Sturmian bounds for HeH₇⁸⁺ as a hexagonal bipyramid

Nuclei 1–6 (charge 1) are at height z = 0, 3 from the z axis, at azimuths 0°, 60°, …, 300°; nucleus 7 (charge 1) is at (0,0,1.8); nucleus 8 (charge 2) is at (0,0,−1.8). They are held fixed. An electron in ℝ³, at distances r₁, …, r₈ from them, has H = −½Δ − 1/r₁ − … − 1/r₇ − 2/r₈ in atomic units. We enclose its ground energy E.

Bounds are rounded outwards (lower ones down, upper ones up), and the ratios Mv/v up for E's lower bound and down for its upper one. Gaps and percentages of −E come from the printed bounds.

The point group C₆v makes the sites within {1–6} equivalent. The table gives the distances Rᵢⱼ, the potential of the other charges Zⱼ, and ⟨H⟩ (rounded up) in each nucleus's own 1s orbital. Distances, overlaps and matrices are shown rounded, but used unrounded.
site | to 1 | to 2 | to 3 | to 4 | to 5 | to 6 | to 7 | to 8 | Σ Zⱼ/Rᵢⱼ | 1s energy
1 | 0 | 3 | 5.20 | 6 | 5.20 | 3 | 3.50 | 3.50 | 2.08 | −2.56
7 | 3.50 | 3.50 | 3.50 | 3.50 | 3.50 | 3.50 | 0 | 3.6 | 2.27 | −2.76
8 | 3.50 | 3.50 | 3.50 | 3.50 | 3.50 | 3.50 | 3.6 | 0 | 1.99 | −3.99
Site 8 gives E ≤ −3.99, and merging all 9 units of charge gives E ≥ −40.5.

In the inner product of −½Δ + k²/2, k/rᵢ = Σₙ Pᵢₙ/n, where Pᵢₙ projects on the n² Sturmians of shell n about site i (hydrogen orbitals, all with exponent k). So H ≥ −k²/2 exactly when K = Σ ZᵢPᵢₙ/n is at most k (Birman–Schwinger). Past shell N, replacing 1/n by 1/(N+1) raises K and gives a lower bound on E, while replacing it by 0 gives an upper bound. As Σₙ Pᵢₙ = 1, either leaves a finite matrix.

For N = 1, K ≤ 4.5 + ½Σ ZᵢPᵢ₁, and that sum's nonzero eigenvalues are those of Mᵢⱼ = S(Rᵢⱼ)Zⱼ, with the overlap S(R) = (1+kR)e^(−kR). For a positive v, the top one lies between the least and greatest (Mv)ᵢ/vᵢ (Collatz–Wielandt). At k = 5.6, S(3) = 9.0×10⁻⁷ and the rest are under 0.0005. With v = 1 the greatest ratio is 2.001. So K ≤ 4.5 + 2.001/2 ≤ 5.6, and E ≥ −15.68.
For the upper bound, K ≥ Σ ZᵢPᵢ₁. At k = 1.97, S(3) = 0.019, S(3.50) = 0.0080, S(3.6) = 0.0067 and the rest are under 0.0005. With v = 1 on {8} alone the least ratio is 2.000. So K reaches 2.000 ≥ 1.97, and E ≤ −1.94045.

More shells, with k tuned, give these bounds in interval arithmetic. Only functions invariant under C₆v are needed, as the ground state is positive.
N | functions | tail 9/(N+1) | lower | upper | gap/(−E) | time
1 | 3 | 9/2 | −15.2 | −2.0 | 331% | 20 ms
2 | 10 | 3 | −9.39 | −2.02 | 185% | 20 ms
3 | 22 | 9/4 | −7.04 | −2.23 | 121% | 30 ms
4 | 40 | 9/5 | −5.79 | −2.67 | 78% | 20 ms
6 | 98 | 9/7 | −4.59 | −3.44 | 29% | 50 ms
8 | 198 | 1 | −4.25 | −3.76 | 12% | 70 ms
12 | 562 | 9/13 | −4.08 | −3.92 | 4.0% | 0.4 s
16 | 1218 | 9/17 | −4.040 | −3.967 | 1.8% | 2.8 s
19 | 1950 | 9/20 | −4.028 | −3.982 | 1.2% | 10 s
From N = 12 to 19 the gap falls like N^−2.7. At N = 19 the printed upper bound still doesn't beat site 8's single orbital, −3.99. An uncertified Ritz calculation in 389 Gaussians gives −4.009.

A cut only misprices the weight beyond it. Here, uncertified, are the N = 19 trial state's weights ⟨Pᵢₙ⟩ in percent, the Gaussians' ⟨1/rᵢ⟩ = −∂E/∂Zᵢ, and the same derivative of the N = 2 lower bound.
site | n=1 | 2 | 3 | 4 | 5 | 6 | 7 | 8 | n>8 | ⟨1/rᵢ⟩ | at N=2
1 | <0.1 | 0.1 | 0.7 | 3.8 | 12.5 | 22.7 | 20.5 | 10.1 | 29.6 | 0.290 | 1.44
7 | <0.1 | 0.1 | 0.8 | 3.8 | 11.8 | 21.3 | 20.1 | 10.6 | 31.5 | 0.286 | 1.44
8 | 85.5 | 13.1 | 1.2 | 0.2 | <0.1 | <0.1 | <0.1 | <0.1 | <0.1 | 1.97 | 4.33
So ⟨−½Δ⟩ ≈ −4.009 + 6×0.290 + 0.286 + 2×1.97 ≈ 2.0. Cutting only some sites from 12 shells to 2 drops the lower bound from −4.078 to −8.354 for {1–6} (107% of −E), −4.561 for {7} (12%) and −4.078 for {8} (the same to these digits).

Changing the charge of {8}, at N = 12:
charge | E
0.5 | [−2.5285, −2.5201]
1 | [−2.7435, −2.7357]
1.5 | [−3.197, −3.151]
2 | [−4.08, −3.92]
2.5 | [−5.27, −4.94]
3 | [−6.75, −6.17]
E is concave in it, with slope −⟨1/r₈⟩. So the chords from 2 to 1.5 and 2.5 prove 1.4 ≤ ⟨1/r₈⟩ ≤ 2.70.